Local energies of a spin-½ Heisenberg strip with two sites, one pentagon and one hexagon per cell

Each cell n ∈ ℤ has spins aₙ and bₙ of length ½ (ħ = 1), and

H = Σₙ [aₙ·aₙ₊₁ + aₙ·bₙ₊₁ + bₙ·aₙ₊₂].

Bound the ground-state energy per cell, e, by Barta's inequality with Jastrow functions.

Bounds are rounded outwards (lower ones down, upper ones up), but a fraction's decimal after ≈ is rounded to the nearest. Gaps come from the printed bounds.

No pattern of turns by π about z, repeating every one or two cells, makes all off-diagonal elements negative. So replace each by minus its size, which gives an energy e′ ≤ e. The gaps below include e − e′. The ground state is then nonnegative, so for any ψ > 0, e′ is an average of the local energy Hψ/ψ per cell over configurations, and at least its minimum. A pattern lists the sites in the order a₁, b₁, a₂, … and repeats.

For ψ = 1 the local energy is 0.75 on ↑↑, −1.25 on ↑↓, −0.25 on ↑↑↑↓, 1/12 on ↑↑↑↑↑↓, −7/12 on ↑↑↑↑↓↑ and −23/12 on ↑↑↑↓↓↓, and a search of all patterns finds nothing lower than −23/12 ≈ −1.9167.

For ψ = Πₙ u^(2 (aᶻₙbᶻₙ + bᶻₙaᶻₙ₊₁)), lowering aᶻₙ and raising aᶻₙ₊₁ multiplies ψ by u^(−2bᶻₙ₋₁ + 2bᶻₙ₊₁); lowering aᶻₙ and raising bᶻₙ₊₁, by u^(−2bᶻₙ₋₁ − 2bᶻₙ + 2aᶻₙ₊₁ + 2aᶻₙ₊₂); lowering bᶻₙ and raising aᶻₙ₊₂, by u^(−2aᶻₙ − 2aᶻₙ₊₁ + 2bᶻₙ₊₁ + 2bᶻₙ₊₂) (with the values before the move).

pattern | local energy | at u = 11/10
↑↑ | 0.75 | 0.7500
↑↓ | −0.25 − u⁴ | −1.7141
↑↑↑↓ | 0.25 − 0.5u² | −0.3550
↑↑↓↑ | −0.75 − 0.5u² | −1.3550
↑↑↑↓↓↓ | −1.25 − (1/3)(u⁻⁴ + u⁻²) | −1.7532
↑↑↓↑↓↑ | −7/12 − (2/3)u² | −1.3900

Each piece of the local energy depends on at most six consecutive spins, so a configuration is a path through overlapping words, and the lowest is a cycle. The table shows a few, including the lowest from a search of them all, the pattern ↑↑↑↓↓↓, so e ≥ −1.7532.

For ψ = Πₙ u^(2 aᶻₙaᶻₙ₊₁) v^(2 (aᶻₙbᶻₙ₊₁ + bᶻₙaᶻₙ₊₂)), lowering aᶻₙ and raising aᶻₙ₊₁ multiplies ψ by u^(−2aᶻₙ₋₁ + 2aᶻₙ₊₂) v^(−2bᶻₙ₋₂ + 2bᶻₙ₋₁ − 2bᶻₙ₊₁ + 2bᶻₙ₊₂); lowering aᶻₙ and raising bᶻₙ₊₁, by u^(−2aᶻₙ₋₁ − 2aᶻₙ₊₁) v^(−2bᶻₙ₋₂ + 2aᶻₙ₊₃); lowering bᶻₙ and raising aᶻₙ₊₂, by u^(2aᶻₙ₊₁ + 2aᶻₙ₊₃) v^(−2aᶻₙ₋₁ + 2bᶻₙ₊₃).

pattern | local energy | at u = 5/6, v = 3/4
↑↑ | 0.75 | 0.7500
↑↓ | −0.25 − u⁻²v² | −1.0600
↑↑↑↓ | 0.25 − 0.5u⁻² | −0.4700
↑↑↓↑ | −0.25 − u² | −0.9444
↑↑↓↓ | −0.25 − 0.5(u²v⁻² + u²) | −1.21451
↑↑↑↓↓↓ | −7/12 − (2/3)v² − (1/3)(v⁴ + u²v²) | −1.1940

With words of ten spins, the search finds no cycle below the pattern ↑↑↓↓, so e ≥ −1.2146.

A matrix-product state of bond dimension 32 gives e ≤ −0.990. Each row below optimizes one factor for every product of z components of its type and of even degree. Distances count places in the order above. The factors printed above were simplified, so a row of the same type can do better. A gap is the distance to −0.990 as a fraction of |e| ≈ 0.990.

products | factors | e ≥ | gap | some lowest patterns | time
pairs, distance ≤ 1 | 2 | −1.746 | 76% | ↓↑, ↑↑↓↓↓↑ | 0.01 s
pairs, distance ≤ 2 | 4 | −1.703 | 72% | ↑↓, ↓↑, ↑↑↓↓↓↑ | 0.02 s
pairs, distance ≤ 3 | 6 | −1.192 | 20% | ↑↑↓↓, ↑↓↓↑, ↑↑↓↓↓↑ | 0.05 s
pairs, distance ≤ 4 | 8 | −1.189 | 20% | ↑↑↓↓, ↑↓↓↑, ↑↑↓↓↓↑ | 0.09 s
pairs, distance ≤ 5 | 10 | −1.189 | 20% | ↑↑↓↓, ↑↓↓↑, ↑↑↑↓↓↓ | 0.3 s
degree ≤ 4, distance ≤ 3 | 8 | −1.192 | 20% | ↑↑↓↓, ↑↓↓↑, ↑↑↑↓↓↓ | 0.02 s
degree ≤ 4, distance ≤ 4 | 16 | −1.188 | 20% | ↑↑↓↓, ↑↓↓↑, ↑↑↑↓↓↓ | 0.1 s

So local energies and that state give −1.188 ≤ e ≤ −0.990. The lower bound comes from the optimized factors of the row “degree ≤ 4, distance ≤ 4”, by a separate certificate that is not printed. For comparison, locally translation-invariant density matrices on ten spins give e ≥ −1.081 (0.6 s), a gap of 0.091, which is 2.2 times narrower than the 0.198 of local energies. Altogether, with those density matrices, −1.081 ≤ e ≤ −0.990.